The anatomy of a DQG certificate for BeNH with Be–N–H at 135°, (4e, 5o)

The model geometry is linear, with these bond lengths in Å: Be–N 1.36; N–H 1.00. From there the angle Be–N–H is set to 135°. H is the Coulomb Hamiltonian of 4 electrons in the 5 natural orbitals of a ¹A′ CASSCF/cc-pVDZ solution, with 4 inner orbitals (4 a′) kept full. This finite model is defined by its integrals in double precision, and its lower bounds say nothing about the continuum.

Orbitals (Cs labels; main atomic weights; outer means beyond the valence shells):
1 (a″): π(Be–N); N 2p 82%, Be 2p 17%
2 (a′): mixed; N 2p 70%, Be 2s 15%
3 (a′): σ*(Be–N); Be 2s 41%, N 2p 29%
4 (a″): π*(Be–N); Be 2p 78%, N 2p 17%
5 (a′): outer N p

The determinant Φ with occupations |22000⟩ lies at −69.5325 hartree. E is H's lowest singlet eigenvalue, in millihartree (mEh) from there, and −E will be called the correlation energy. Which spin and symmetry blocks of the D, Q and G conditions carry the lower bound, and which squares hold its slack?

Energy bounds are rounded outwards (lower ones down, upper ones up). The gaps and percentages that follow come from the printed numbers, except the channels' shares in Φ and Ψ, which are rounded to add up to 100%.

⟨H⟩ is linear in the one- and two-electron density matrices (the moments), so its minimum under conditions that every state obeys is a lower bound, here certified in interval arithmetic. The minimizing moments are called the optimum. With annihilators a, occupations n = a†a and their total N, ⟨B†B⟩ ≥ 0 for any linear combination B of monomials aa (D), a†a† (Q) or a†a (G). For aaa (T1) or a†aa (T2), the three-electron terms cancel in ⟨B†B + BB†⟩ ≥ 0. T2′ is ⟨B†B + CC†⟩ ≥ 0, where C is of type a†aa and B adds single annihilators to it. The moments are spin-invariant, and obey the sum rules ⟨X(N − 4)⟩ = ⟨XS_z⟩ = 0 for X = 1 or a†a. So the 4 electrons form 3 singlet and 3 triplet pairs, and the 6 holes 6 and 9. The singlet operators are P(p,q) = (a_p↑a_q↓ + a_q↑a_p↓)/√2, P(p,p) = a_p↑a_p↓ and C(p,q) = (a†_p↑a_q↑ + a†_p↓a_q↓)/√2, and the triplets are represented by R(p,q) = a_p↑a_q↑ and M(p,q) = a†_p↑a_q↓. Each condition thus splits into a singlet and a triplet channel, which are matrices with a row for each operator.

Full CI (28 ¹A′ functions) gives a state Ψ with the leading weights |22000⟩ 0.899, |20200⟩ 0.055, |11110⟩ 0.025, |02020⟩ 0.012, |10210⟩ 0.0020, |00220⟩ 0.0015 and occupations 1.941, 1.851, 0.145, 0.059, 0.004. Ψ proves E ≤ −86.086 and is numerically exact, so a lower bound's gap to that is its own slack. DQG gives E ≥ −90.76 in 0.02 s, a gap of 4.674 mEh, or 5.4% of the correlation energy.

The multipliers found write H − L = Σ w B†B, with L the bound and w ≥ 0 in mEh, up to the sum rules and the spin average. So in Φ the squares add up to −L = 90.76 mEh. These are the largest, with the leading terms of each normalized B (all such details are uncertified).
block | terms of B that annihilate Φ | its other terms | w | ⟨B†B⟩ in Φ | product
G singlet A′ | 0.64 C(2,5) + 0.45 C(1,4) + 0.42 C(2,3) + … | 0.17 C(3,2) + 0.14 C(4,1) + 0.04 C(5,2) + … | 1094 | 0.049 | 53.6
G singlet A′ | 0.74 C(1,4) − 0.57 C(2,5) + 0.18 C(3,3) + … | 0.14 C(3,2) − 0.08 C(1,1) + 0.08 C(4,1) + 0.07 C(2,2) | 366 | 0.027 | 9.88
G triplet A′ | 0.60 M(2,3) − 0.55 M(2,5) + 0.36 M(2,2) + … | −0.17 M(3,2) − 0.06 M(4,1) + 0.03 M(5,2) | 154 | 0.032 | 4.93
D singlet A′ | 0.91 P(5,5) + 0.24 P(2,5) + 0.24 P(3,5) + … | 0.09 P(2,2) + 0.03 P(1,1) | 504 | 0.0087 | 4.38
That is 80% of the sum.

In Ψ they add up to the gap, and the bound would be exact if every B annihilated Ψ. These are the largest there.
block | terms of B that annihilate Φ | its other terms | w | ⟨B†B⟩ in Ψ | product
G singlet A′ | 0.64 C(2,5) + 0.45 C(1,4) + 0.42 C(2,3) + … | 0.17 C(3,2) + 0.14 C(4,1) + 0.04 C(5,2) + … | 1094 | 0.0011 | 1.20
G singlet A′ | 0.74 C(1,4) − 0.57 C(2,5) + 0.18 C(3,3) + … | 0.14 C(3,2) − 0.08 C(1,1) + 0.08 C(4,1) + 0.07 C(2,2) | 366 | 0.0018 | 0.659
G singlet A″ | 0.68 C(2,4) + 0.51 C(1,5) − 0.41 C(4,5) + … | none above 0.01 | 297 | 0.0015 | 0.446
G singlet A′ | 0.66 C(2,3) − 0.41 C(1,4) − 0.40 C(2,5) + … | −0.20 C(1,1) + 0.19 C(2,2) + 0.11 C(3,2) − 0.04 C(5,2) + 0.03 C(4,1) | 89.3 | 0.0034 | 0.304
That is 56% of the sum.

Each channel's share of those two sums, over all its squares before rounding, and the bound without it:
channel | rows | in Φ | in Ψ | E ≥ without it | factor on the gap
D singlet | 15 | 16% | 17% | −95.78 | ×2.07
D triplet | 10 | < 1% | 9% | −92.09 | ×1.28
Q singlet | 15 | 3% | 2% | −91.92 | ×1.25
Q triplet | 10 | < 1% | < 1% | −90.76 | ×1.00
G singlet | 25 | 72% | 64% | −297 | ×45.1
G triplet | 25 | 9% | 8% | −91.59 | ×1.18

Without the G singlet, the optimum violates G, for example on orbitals 1 [π(Be–N)], 2 [mixed], 3 [σ*(Be–N)] and 4 [π*(Be–N)]. Take B₁ = a†₄↓a₁↓, B₂ = a†₃↓a₂↓ and B₃ = a†₁↑a₄↑.
rounded mean of | Ψ | optimum
B₁†B₁ = n₁↓(1−n₄↓) = n₁↓ − n₁↓n₄↓ | 0.968 | 0.835
B₂†B₂ = n₂↓(1−n₃↓) = n₂↓ − n₂↓n₃↓ | 0.923 | 0.819
B₃†B₃ = (1−n₁↑)n₄↑ = n₄↑ − n₁↑n₄↑ | 0.027 | 0.165
B₁†B₂ = a†₁↓a₄↓a†₃↓a₂↓ = −a†₁↓a†₃↓a₄↓a₂↓ | 0.032 | 0.005
B₁†B₃ = a†₁↓a₄↓a†₁↑a₄↑ = a†₁↑a†₁↓a₄↓a₄↑ | −0.114 | −0.366
B₂†B₃ = a†₂↓a₃↓a†₁↑a₄↑ = −a†₁↑a†₂↓a₄↑a₃↓ | −0.090 | −0.356
For B = B₁ + B₂ + 2B₃, the last column gives ⟨B†B⟩ = 0.835 + 0.819 + 4×0.165 + 2×0.005 − 4×0.366 − 4×0.356 = −0.564, against 1.247 in Ψ.

Without the D singlet, the optimum violates D, for example on orbitals 2 [mixed], 3 [σ*(Be–N)] and 5 [outer N p]. Take B₁ = a₂↓a₂↑, B₂ = a₃↓a₃↑ and B₃ = a₅↓a₅↑.
rounded mean of | Ψ | optimum
B₁†B₁ = n₂↑n₂↓ | 0.912 | 0.896
B₂†B₂ = n₃↑n₃↓ | 0.059 | 0.076
B₃†B₃ = n₅↑n₅↓ | 0.001 | 0.003
B₁†B₂ = a†₂↑a†₂↓a₃↓a₃↑ | −0.226 | −0.255
B₁†B₃ = a†₂↑a†₂↓a₅↓a₅↑ | −0.027 | −0.055
B₂†B₃ = a†₃↑a†₃↓a₅↓a₅↑ | 0.007 | −0.018
For B = B₁ + 2B₂ + 2B₃, the last column gives ⟨B†B⟩ = 0.896 + 4×0.076 + 4×0.003 − 4×0.255 − 4×0.055 − 8×0.018 = −0.172, against 0.196 in Ψ.

Without the D triplet, the optimum violates D, for example on orbitals 1 [π(Be–N)] and 4 [π*(Be–N)]. For B = a₄↑a₁↑, B†B = n₁↑n₄↑ has the mean 0.002 in Ψ, but −0.003 in that optimum.

Without the Q singlet, the optimum violates Q, for example on orbitals 1 [π(Be–N)], 2 [mixed] and 3 [σ*(Be–N)]. Take B₁ = a†₃↑a†₃↓, B₂ = a†₂↑a†₂↓ and B₃ = a†₁↑a†₁↓.
rounded mean of | Ψ | optimum
B₁†B₁ = (1−n₃↑)(1−n₃↓) = 1 − n₃↑ − n₃↓ + n₃↑n₃↓ | 0.914 | 0.899
B₂†B₂ = (1−n₂↑)(1−n₂↓) = 1 − n₂↑ − n₂↓ + n₂↑n₂↓ | 0.061 | 0.067
B₃†B₃ = (1−n₁↑)(1−n₁↓) = 1 − n₁↑ − n₁↓ + n₁↑n₁↓ | 0.015 | 0.014
B₁†B₂ = a₃↓a₃↑a†₂↑a†₂↓ = a†₂↑a†₂↓a₃↓a₃↑ | −0.226 | −0.245
B₁†B₃ = a₃↓a₃↑a†₁↑a†₁↓ = a†₁↑a†₁↓a₃↓a₃↑ | −0.023 | −0.046
B₂†B₃ = a₂↓a₂↑a†₁↑a†₁↓ = a†₁↑a†₁↓a₂↓a₂↑ | 0.008 | −0.009
For B = B₁ + 3B₂ + 2B₃, the last column gives ⟨B†B⟩ = 0.899 + 9×0.067 + 4×0.014 − 6×0.245 − 4×0.046 − 12×0.009 = −0.204, against 0.171 in Ψ.

Without the G triplet, the optimum violates G, for example on orbitals 1 [π(Be–N)], 2 [mixed], 3 [σ*(Be–N)] and 4 [π*(Be–N)]. Take B₁ = a†₄↑a₁↓, B₂ = a†₃↑a₂↓ and B₃ = a†₁↑a₄↓.
rounded mean of | Ψ | optimum
B₁†B₁ = n₁↓(1−n₄↑) = n₁↓ − n₁↓n₄↑ | 0.9567 | 0.9525
B₂†B₂ = n₂↓(1−n₃↑) = n₂↓ − n₂↓n₃↑ | 0.9137 | 0.9098
B₃†B₃ = (1−n₁↑)n₄↓ = n₄↓ − n₁↑n₄↓ | 0.0159 | 0.0222
B₁†B₂ = a†₁↓a₄↑a†₃↑a₂↓ = −a†₁↓a†₃↑a₄↑a₂↓ | 0.0143 | 0.0134
B₁†B₃ = a†₁↓a₄↑a†₁↑a₄↓ = −a†₁↑a†₁↓a₄↓a₄↑ | 0.1145 | 0.1401
B₂†B₃ = a†₂↓a₃↑a†₁↑a₄↓ = −a†₁↑a†₂↓a₄↓a₃↑ | 0.0409 | 0.0586
For B = 2B₁ + B₂ − 13B₃, the last column gives ⟨B†B⟩ = 4×0.9525 + 0.9098 + 169×0.0222 + 4×0.0134 − 52×0.1401 − 26×0.0586 = −0.2836, against 0.4674 in Ψ.

Dropping a single symmetry block of G gives these lower bounds, and factors on the gap.
symmetry | rows | singlet | triplet
A′ | 13 | −297 (×45.1) | −91.59 (×1.18)
A″ | 12 | −94.46 (×1.79) | −90.80 (×1.01)

Adding three-index channels to DQG, one at a time:
added | rows | E ≥ | gap closed | seconds
T1 doublet | 40 | −89.04 | 37% | 0.03
T1 quartet | 10 | −90.76 | 0% | 0.03
T2′ doublet | 130 | −86.357 | 94% | 0.1
T2′ quartet | 50 | −88.42 | 50% | 0.04
all four | 230 | −86.331 | 95% | 0.1